Ising model on the three-layer fcc(100) film, with J₁, J₁′, J₁″, W and h

The infinite three-layer fcc(100) film consists of the integer points (x, y, z) with x + y + z even and z = 0, 2 (type A) or 1 (type B), with metric R² = x² + y² + z². Each site has a spin σ = ±1, and H = Σ J σᵢσⱼ + Σ W σᵢσⱼσₖ − Σ h σᵢ, counting each pair once, with couplings labelled by symmetry class. W acts on every image of the equilateral triangle (0,0,0), (1,0,1), (0,1,1) (8/3 per site).

class | R² | example | pairs per site
1 | 2 | (0,0,0) to (1,0,1), A–B | 8/3
1′ | 2 | (0,0,0) to (1,1,0), A–A | 4/3
1″ | 2 | (1,0,1) to (0,1,1), B–B | 2/3

Bound the ground-state energy per site, E₀, for (J₁, J₁′, J₁″, W, h) = (5, 5, −2, 2, 29), (4, 3, 4, 2, 9) and (−3, 3, 2, 1, 2).

With spatial averages M = ⟨σ⟩, C = ⟨σᵢσⱼ⟩ and T = ⟨σᵢσⱼσₖ⟩, the energy per site is E = (8/3)J₁C₁ + (4/3)J₁′C₁′ + (2/3)J₁″C₁″ + (8/3)WT − (2/3)hM_A − (1/3)hM_B. An inequality that holds in every state of a small cluster can be averaged over all the cluster's symmetry images. That makes it a linear constraint on these moments in any configuration, periodic or not. Below, a, b, c, … are the values on a cluster's sites, in order, and brackets give the classes of their pairs. Each step adds a constraint that the last optimum violates, and minimizes E again. The steps were picked from a wider search, with the final certificate known.

For (5, 5, −2, 2, 29), E = −(58/3)M_A − (29/3)M_B + (40/3)C₁ + (20/3)C₁′ − (4/3)C₁″ + (16/3)T. Term by term, E ≥ −167/3 at the moments (M_A, M_B, C₁, C₁′, C₁″, T) = (1, 1, −1, −1, 1, −1).
On the pair a (0,0,0), b (1,0,1) [types AB; in class 1], L₁ = ⟨(1−a)(1−b)⟩ = 1 − M_A − M_B + C₁ ≥ 0. It was −2 at the last optimum; now linear programming gives E ≥ −109/3 at (1, −1, −1, −1, 1, −1).
On (0,0,0), (1,1,0) [types AA; in class 1′], L₂ = ⟨(1−a)(1−b)⟩ = 1 − 2M_A + C₁′ ≥ 0. It was −2; now E ≥ −80/3 at (0, 0, −1, −1, 1, −1).
On the equilateral triangle a (0,0,0), b (1,1,0), c (1,0,1) [types AAB; ac, bc in class 1; ab in 1′], ⟨(a+b+c)²⟩ = 3 + 4C₁ + 2C₁′ ≥ 1, as the sum is odd, so L₃ = 1 + 2C₁ + C₁′ ≥ 0. It was −2; now E ≥ −23 at (1, −1, −1, 1, 1, −1).
On (0,0,0), (1,0,1), (0,1,1) [types ABB; bc in class 1″; abc in T], ⟨(1−a)(1−b)(1+c) + (1−a)(1+b)(1−c)⟩ = 2 − 2M_A − 2C₁″ + 2T, so L₄ = 1 − M_A − C₁″ + T ≥ 0. It was −2; now E ≥ −65/3 at (0, 1, 0, −1, 0, −1).
On (1,0,1), (0,1,1) [types BB; in class 1″], L₅ = ⟨(1−a)(1−b)⟩ = 1 − 2M_B + C₁″ ≥ 0. It was −1; now E ≥ −191/9 at (1/3, 1/3, −1/3, −1/3, −1/3, −1).
On the regular tetrahedron a (0,0,0), b (1,1,0), c (1,0,1), d (0,1,1) [types AABB; ac, ad, bc, bd in 1; ab in 1′; cd in 1″], ⟨(a+b+c+d−1)²⟩ = 5 − 4M_A − 4M_B + 8C₁ + 2C₁′ + 2C₁″ ≥ 1, so L₆ = 2 − 2M_A − 2M_B + 4C₁ + C₁′ + C₁″ ≥ 0. It was −4/3; now E ≥ −53/3 at (0, 1, 0, −1, 1, 0).
The certificate is E + 53/3 = (5/3)L₁ + (7/2)L₂ + (1/2)L₃ + (16/3)L₄ + (4/3)L₅ + (8/3)L₆, in which no term is negative. From above, a search of periodic cells suggests σ = −1 only at (0,0,0), (0,0,2), with periods (2,0,0), (0,2,0) (6-site cell). Per cell 8 of 16, 8 of 8 and 0 of 4 pairs are antiparallel, which matches the optimum, so E₀ = −53/3.
Relative to the ordering energy (a uniformly random configuration’s energy minus this one’s), 53/3, the gap went 215%, 106%, 51%, 30%, 23%, 20%, 0, and dropping one constraint reopens it to 3.8% (L₁), 37% (L₂), 30% (L₄), 6.3% (L₅) or 20% (L₆). Dropping just L₃ costs nothing. For general couplings the multipliers are (h − 4J₁″ − 16W)/3 on L₁, (4J₁′ + h − 4J₁ − 4W)/6 on L₂, (8J₁′ − 4J₁″ − 8W − h)/6 on L₃, 8W/3 on L₄, (2J₁′ + 2W − 2J₁)/3 on L₅ and (2J₁ − 2J₁′ + 2J₁″ + 6W)/3 on L₆. Varying h alone, the proof holds for 24 ≤ h ≤ 32. Above 32 the structure is beaten by σ = −1 only where 2x + z ≡ 1 mod 4 (6-site cell), with moments (1, 0, 0, 1, −1, −1).

For (4, 3, 4, 2, 9), E = −6M_A − 3M_B + (32/3)C₁ + 4C₁′ + (8/3)C₁″ + (16/3)T. With L₁ to L₆, E ≥ −40/3 at (1/2, −1, −1/2, 0, −1, −1).
On (0,0,0), (1,0,1), (0,1,1) [types ABB; ab, ac in 1; bc in 1″], (a+b+c)² ≥ 1 gives L₇ = 1 + 2C₁ + C₁″ ≥ 0. It was −1; now E ≥ −109/9 at (1/3, −1/3, −1/3, −1/3, −1/3, −1).
On (0,0,0), (1,0,1), (0,1,1) [types ABB; ab, ac in 1; bc in 1″; abc in T], L₈ = ⟨(1+a)(1+b)(1+c)⟩ = 1 + M_A + 2M_B + 2C₁ + C₁″ + T ≥ 0. It was −4/3; now E ≥ −137/12 at (0, 1/4, 0, −1, −1/2, −1).
On the sites of L₈, L₉ = ⟨(1+a)(1−b)(1−c)⟩ = 1 + M_A − 2M_B − 2C₁ + C₁″ + T ≥ 0. It was −1; now E ≥ −239/21 at (1/7, 1/7, −1/7, −5/7, −1/7, −1).
On the regular tetrahedron a (0,0,0), b (1,1,0), c (1,0,1), d (0,1,1) [types AABB], add these lines, whose means follow the arrows:
  ab → C₁′
  acd + bcd → 2T
Over 2⁴ states the least sum is −1, so L₁₀ = 1 + C₁′ + 2T ≥ 0. It was −12/7; now E ≥ −10 at (1, 0, 0, 1, −1, −1).
The certificate is E + 10 = (11/12)L₂ + (7/18)L₄ + (41/18)L₆ + (7/9)L₈ + (29/36)L₁₀ + (23/9)(1 + T). Take σ = −1 only where 2x + z ≡ 1 mod 4 (6-site cell). Per cell 8 of 16, 0 of 8 and 4 of 4 pairs are antiparallel, which matches the optimum, so E₀ = −10.
Relative to the ordering energy, 10, the gap went 33%, 21%, 14%, 14%, 0, and dropping one constraint reopens it to 10% (L₆) or 14% (L₁₀). Dropping just L₂, L₄ or L₈ costs nothing. The simpler choice of σ = −1 on type A and σ = +1 on type B has moments (−1, 1, −1, 1, 1, −1), so the certificate's nonzero term is L₂ = 4, and it lies (11/12)·4 = 11/3 above the lower bound.

For (−3, 3, 2, 1, 2), E = −(4/3)M_A − (2/3)M_B − 8C₁ + 4C₁′ + (4/3)C₁″ + (8/3)T. With L₁ to L₁₀, E ≥ −38/3 at (0, −1, 1, −1, −1, 0).
On the sites of L₃, (a+b−c)² ≥ 1 gives L₁₁ = 1 − 2C₁ + C₁′ ≥ 0. It was −2; now E ≥ −26/3 at (1, −1, 1, 1, −1, −1).
On the sites of L₁, L₁₂ = ⟨(1−a)(1+b)⟩ = 1 − M_A + M_B − C₁ ≥ 0. It was −2; now E ≥ −58/9 at (1/3, −1/3, 1/3, −1/3, −1, −1/3).
On the sites of L₇, (b+c−a)² ≥ 1 gives L₁₃ = 1 − 2C₁ + C₁″ ≥ 0. It was −2/3; now E ≥ −6 at (1/2, 0, 1/2, 0, 0, −1/2).
On the sites of L₁₀, add:
  −(a + b) → −2M_A
  −(ac + ad + bc + bd) → −4C₁
  2ab → 2C₁′
  acd + bcd → 2T
Over 2⁴ states the least sum is −2, so L₁₄ = 1 − M_A − 2C₁ + C₁′ + T ≥ 0. It was −1; now E ≥ −16/3 at (0, 0, 0, −1, −1, 0).
The certificate is E + 16/3 = (1/3)L₅ + (2/3)L₁₀ + 2L₁₁ + (2/3)L₁₃ + (4/3)L₁₄ + (1/3)(1 + C₁″). Take σ = −1 only where 2x + z ≡ 0, 1 mod 4 (6-site cell). Per cell 8 of 16, 8 of 8 and 4 of 4 pairs are antiparallel, which matches the optimum, so E₀ = −16/3.
Relative to the ordering energy, 16/3, the gap went 138%, 63%, 21%, 13%, 0, and dropping one constraint reopens it to 25% (L₁₁) or 13% (L₁₄). Dropping just L₅, L₁₀ or L₁₃ costs nothing. As M_B = −(1/2)L₅ + (1/2)(1 + C₁″), any configuration within ε of E₀ has −(3/2)ε ≤ M_B ≤ (3/2)ε.

The searches whose results were kept took 0.7 s.